Eleven impenetrable particles of unequal masses

Point particles of masses 2, 6, 2, 6, 6, 4, 2, 3, 6, 2 and 4 keep that order in a hard box of length 1. H = −Σ(1/mᵢ)∂ᵢ², and ψ vanishes at every contact, so this is a billiard in an 11-simplex. Bound its ground energy E, in units of π².

Bounds are rounded outwards (lower ones down, upper ones up). Percentages come from the printed bounds.

Equal masses m are free fermions with E = 506/m, and adding mass lowers E, so 253/3 ≤ E ≤ 253.

Let s₀, …, s₁₁ be the gaps. Their product φ is positive, and its local energy Hφ/φ, whose minimum is a lower bound (Barta), is 1/(s₀s₁) + 1/(3s₁s₂) + 1/(s₂s₃) + 1/(3s₃s₄) + 1/(3s₄s₅) + 1/(2s₅s₆) + 1/(s₆s₇) + 2/(3s₇s₈) + 1/(3s₈s₉) + 1/(s₉s₁₀) + 1/(2s₁₀s₁₁). Apply AM–GM with the weights (8, 2, 7, 3, 4, 4, 6, 5, 3, 6, 5)/53. The resulting monomial is least at s = (8, 10, 9, 10, 7, 8, 10, 11, 8, 9, 11, 5)/106, so π²E ≥ 8×53³/(5⁵·7⁷·8²⁴·9¹⁸·10³⁰·11²²·12¹⁴·14⁷·15⁵·16¹²·18⁶·20⁵·24⁴)^(1/53), or E ≥ 96.31.

Dropping the kinetic energy of every (k + 1)-th particle turns it into a wall that may stand anywhere. A block between walls costs e/length², and by Hölder the blocks together cost at least (Σ∛e)³. Unequal blocks are triangles and tetrahedra, certified by finite elements. Their e and all cube roots are rounded down.

k | frozen particles | blocks' masses and e | cost
1 | 1, 3, 5, 7, 9, 11 | (6) 1/6; (6) 1/6; (4) 1/4; (3) 1/3; (2) 1/2 | (0.550 + 0.550 + 0.629 + 0.693 + 0.793)³ ≥ 33.23
1 | 2, 4, 6, 8, 10 | (2) 1/2; (2) 1/2; (6) 1/6; (2) 1/2; (6) 1/6; (4) 1/4 | (0.793 + 0.793 + 0.550 + 0.793 + 0.550 + 0.629)³ ≥ 69.32
2 | 1, 4, 7, 10 | (6, 2) 1.555; (6, 4) 1.031; (3, 6) 1.214; (4) 1/4 | (1.158 + 1.010 + 1.066 + 0.629)³ ≥ 57.64
2 | 2, 5, 8, 11 | (2) 1/2; (2, 6) 1.555; (4, 2) 1.821; (6, 2) 1.555 | (0.793 + 1.158 + 1.221 + 1.158)³ ≥ 81.18
2 | 3, 6, 9 | (2, 6) 1.555; (6, 6) 5/6; (2, 3) 2.062; (2, 4) 1.821 | (1.158 + 0.941 + 1.272 + 1.221)³ ≥ 96.82
3 | 1, 5, 9 | (6, 2, 6) 3.514; (4, 2, 3) 4.873; (2, 4) 1.821 | (1.520 + 1.695 + 1.221)³ ≥ 87.29
3 | 2, 6, 10 | (2) 1/2; (2, 6, 6) 3.665; (2, 3, 6) 4.415; (4) 1/4 | (0.793 + 1.541 + 1.640 + 0.629)³ ≥ 97.52
3 | 3, 7, 11 | (2, 6) 1.555; (6, 6, 4) 2.713; (3, 6, 2) 4.622 | (1.158 + 1.394 + 1.665)³ ≥ 74.99
3 | 4, 8 | (2, 6, 2) 5.418; (6, 4, 2) 4.058; (6, 2, 4) 3.962 | (1.756 + 1.595 + 1.582)³ ≥ 120.0

Each particle moves in k of its k + 1 rows, so E ≥ 33.23 + 69.32 ≥ 102.5, E ≥ (57.64 + 81.18 + 96.82)/2 ≥ 117.8 and E ≥ (87.29 + 97.52 + 74.99 + 120.0)/3 ≥ 126.6. From above, try Πsᵃ, with a power a for each gap.

gap | adjacent Σ1/m | a | Σ(1/m)/(2a − 1) | mean s
s₀ | 1/2 | 5/4 | 1/3 | 3.5/45 = 0.078
s₁ | 1/2 + 1/6 = 2/3 | 3/2 | 1/3 | 4/45 = 0.089
s₂ | 1/6 + 1/2 = 2/3 | 3/2 | 1/3 | 4/45 = 0.089
s₃ | 1/2 + 1/6 = 2/3 | 3/2 | 1/3 | 4/45 = 0.089
s₄ | 1/6 + 1/6 = 1/3 | 5/4 | 2/9 | 3.5/45 = 0.078
s₅ | 1/6 + 1/4 = 5/12 | 5/4 | 5/18 | 3.5/45 = 0.078
s₆ | 1/4 + 1/2 = 3/4 | 3/2 | 3/8 | 4/45 = 0.089
s₇ | 1/2 + 1/3 = 5/6 | 3/2 | 5/12 | 4/45 = 0.089
s₈ | 1/3 + 1/6 = 1/2 | 5/4 | 1/3 | 3.5/45 = 0.078
s₉ | 1/6 + 1/2 = 2/3 | 3/2 | 1/3 | 4/45 = 0.089
s₁₀ | 1/2 + 1/4 = 3/4 | 3/2 | 3/8 | 4/45 = 0.089
s₁₁ | 1/4 | 1 | 1/4 | 3/45 = 0.067

With Σ(2a + 1) = 45 and the fourth column's sum, Dirichlet's integral gives π²E ≤ 44×43×(47/12)/4. A polynomial factor improves on it:

degree | terms | E ≤ | excess over 126.6 | time
0 | 1 | 187.8 | 48% | 9 ms
1 | 12 | 186.5 | 47% | 10 ms
2 | 78 | 171.0 | 35% | 20 ms
3 | 364 | 167.4 | 32% | 0.3 s

So 126.6 ≤ E ≤ 167.4, where the lower bound is that of k = 3. The last trial state has the mean gaps (0.078, 0.087, 0.088, 0.088, 0.071, 0.076, 0.092, 0.095, 0.081, 0.088, 0.091, 0.065).